Bazley against Temple for masses 1, 1 and 10 and charges −3/4, −1 and 3

In the 3D continuum (ħ = 1), three particles with masses 1, 1 and 10 and charges −3/4, −1 and 3 have
H = p₁²/2 + p₂²/2 + p₃²/20 + 3/(4r₁₂) − 9/(4r₁₃) − 3/r₂₃.
E is the bottom of the spectrum at zero total momentum, with no exchange symmetry imposed.

Final and intermediate bounds are rounded outwards (lower ones down, upper ones up), with the masses around a fixed centre rounded up. Gaps come from the printed bounds.

1. Bazley's projection. Since p₃² = (p₁ + p₂)² = −p₁²/3 + p₂²/4 + (3/4)((4/3)p₁ + p₂)², the kinetic energy is at least that of masses 1.04 and 0.976 around a fixed centre. Without 3/(4r₁₂) the ground state is exp(−2.34r₁₃ − 2.928r₂₃), at −2.6325 − 4.392 = −7.0245, and the next level is 1.974375 higher. That alone gives E ≥ −7.025. The bare ground state has ⟨r₁₂⟩ = 3/4.68 + 3/5.856 − (3·2.34² + 7·2.34·2.928 + 3·2.928²)/(2·5.268³) ≤ 0.8452, so by Cauchy–Schwarz 3/(4r₁₂) is at least (3/4)/0.8452 times its projector. That lifts this one state and leaves the next level where it is.
E ≥ −7.0245 + min((3/4)/0.8452, 1.974375) ≥ −6.138. It also shows that H's second level is at least −5.051.

2. Unscreened exponents. For ψ = exp(−2.05r₁₃ − 2.73r₂₃),
Hψ/ψ = −6.41047 + 0.005/r₁₃ + 0.003/r₂₃ + 3/(4r₁₂) − 0.55965·cos θ, with θ the angle at 3.
1/r₁₃ has mean and standard deviation 2.05, and 1/r₂₃ has 2.73; cos θ has mean 0 and variance 1/3. These are independent. Particle 2's cloud has the potential 1/r − (2.73 + 1/r)e^(−5.46r), and ⟨1/r₁₂²⟩ = ∫k dk/((1 + k²/16.81)(1 + k²/29.8116))².
⟨1/r₁₂⟩ = 2.05·2.73·(2.05² + 3·2.05·2.73 + 2.73²)/4.78³ ≈ 1.457596
⟨1/r₁₂²⟩ = 2·5.5965²·11.6554/3.2504² − 8·5.5965⁴·ln(2.73/2.05)/3.2504³ ≈ 3.640654, so Var(1/r₁₂) ≈ 1.5161
⟨1/(r₁₂r₁₃)⟩ = 2.05²·2.73·7.51/4.78² ≈ 3.770982, so their covariance is about 0.78291
⟨1/(r₁₂r₂₃)⟩ = 2.73²·2.05·6.83/4.78² ≈ 4.567137, so their covariance is about 0.58790
⟨cos θ/r₁₂⟩ = 5.5965²/4.78³ ≈ 0.28678
H's mean is −6.41047 + 0.005·2.05 + 0.003·2.73 + (3/4)·1.457596, between −5.299 and −5.298, so E ≤ −5.298. Its variance, about (0.005·2.05)² + (0.003·2.73)² + 0.55965²/3 + (9/16)·1.5161 + 0.0075·0.78291 + 0.0045·0.58790 − 0.839475·0.28678, is at most 0.7252.
Temple's inequality, mean − variance/(second level − mean), gives E ≥ −5.299 − 0.7252/(5.298 − 5.051) ≥ −8.236.

3. Screened exponents. For ψ = exp(−1.7r₁₃ − 2.6r₂₃),
Hψ/ψ = −5.3075 − 0.38/r₁₃ − 0.14/r₂₃ + 3/(4r₁₂) − 0.442·cos θ.
1/r₁₃ has mean and standard deviation 1.7, and 1/r₂₃ has 2.6.
⟨1/r₁₂⟩ = 1.7·2.6·(1.7² + 3·1.7·2.6 + 2.6²)/4.3³ ≈ 1.273626
⟨1/r₁₂²⟩ = 2·4.42²·9.65/3.87² − 8·4.42⁴·ln(2.6/1.7)/3.87³ ≈ 2.792738, so Var(1/r₁₂) ≈ 1.1706
⟨1/(r₁₂r₁₃)⟩ = 1.7²·2.6·6.9/4.3² ≈ 2.804035, so their covariance is about 0.63887
⟨1/(r₁₂r₂₃)⟩ = 2.6²·1.7·6/4.3² ≈ 3.729151, so their covariance is about 0.41772
⟨cos θ/r₁₂⟩ = 4.42²/4.3³ ≈ 0.24572
H's mean is −5.3075 − 0.38·1.7 − 0.14·2.6 + (3/4)·1.273626, between −5.363 and −5.362, so E ≤ −5.362. Its variance, about (0.38·1.7)² + (0.14·2.6)² + 0.442²/3 + (9/16)·1.1706 − 0.57·0.63887 − 0.21·0.41772 − 0.663·0.24572, is at most 0.6587.
Temple's inequality gives E ≥ −5.363 − 0.6587/(5.362 − 5.051) ≥ −7.482.

4. Retuned exponents, aimed at Temple's bound. For ψ = exp(−1.83r₁₃ − 2.67r₂₃),
Hψ/ψ = −5.76279 − 0.237/r₁₃ − 0.063/r₂₃ + 3/(4r₁₂) − 0.48861·cos θ.
1/r₁₃ has mean and standard deviation 1.83, and 1/r₂₃ has 2.67.
⟨1/r₁₂⟩ = 1.83·2.67·(1.83² + 3·1.83·2.67 + 2.67²)/4.5³ ≈ 1.3477915
⟨1/r₁₂²⟩ = 2·4.8861²·10.4778/3.78² − 8·4.8861⁴·ln(2.67/1.83)/3.78³ ≈ 3.1218779, so Var(1/r₁₂) ≈ 1.3053
⟨1/(r₁₂r₁₃)⟩ = 1.83²·2.67·7.17/4.5² ≈ 3.1659756, so their covariance is about 0.69952
⟨1/(r₁₂r₂₃)⟩ = 2.67²·1.83·6.33/4.5² ≈ 4.0780476, so their covariance is about 0.47944
⟨cos θ/r₁₂⟩ = 4.8861²/4.5³ ≈ 0.26199
H's mean is −5.76279 − 0.237·1.83 − 0.063·2.67 + (3/4)·1.3477915, between −5.354 and −5.353, so E ≤ −5.353. Its variance, about (0.237·1.83)² + (0.063·2.67)² + 0.48861²/3 + (9/16)·1.3053 − 0.3555·0.69952 − 0.0945·0.47944 − 0.732915·0.26199, is at most 0.5443.
Temple's inequality gives E ≥ −5.354 − 0.5443/(5.353 − 5.051) ≥ −7.157.

Result: −6.138 ≤ E ≤ −5.362. Relative to the trial state's total binding, 5.362, the gaps are 31.0% (no repulsion), 14.5% (Bazley), 53.6% (Temple, unscreened exponents), 39.5% (Temple, screened exponents) and 33.5% (Temple, retuned exponents). A large basis gives −5.381 (uncertified), 0.757 above the lower bound and 0.019 below the upper. By Eckart's inequality, the ground state's weight in exp(−1.7r₁₃ − 2.6r₂₃) is at least (5.362 − 5.051)/(6.138 − 5.051) ≥ 0.28.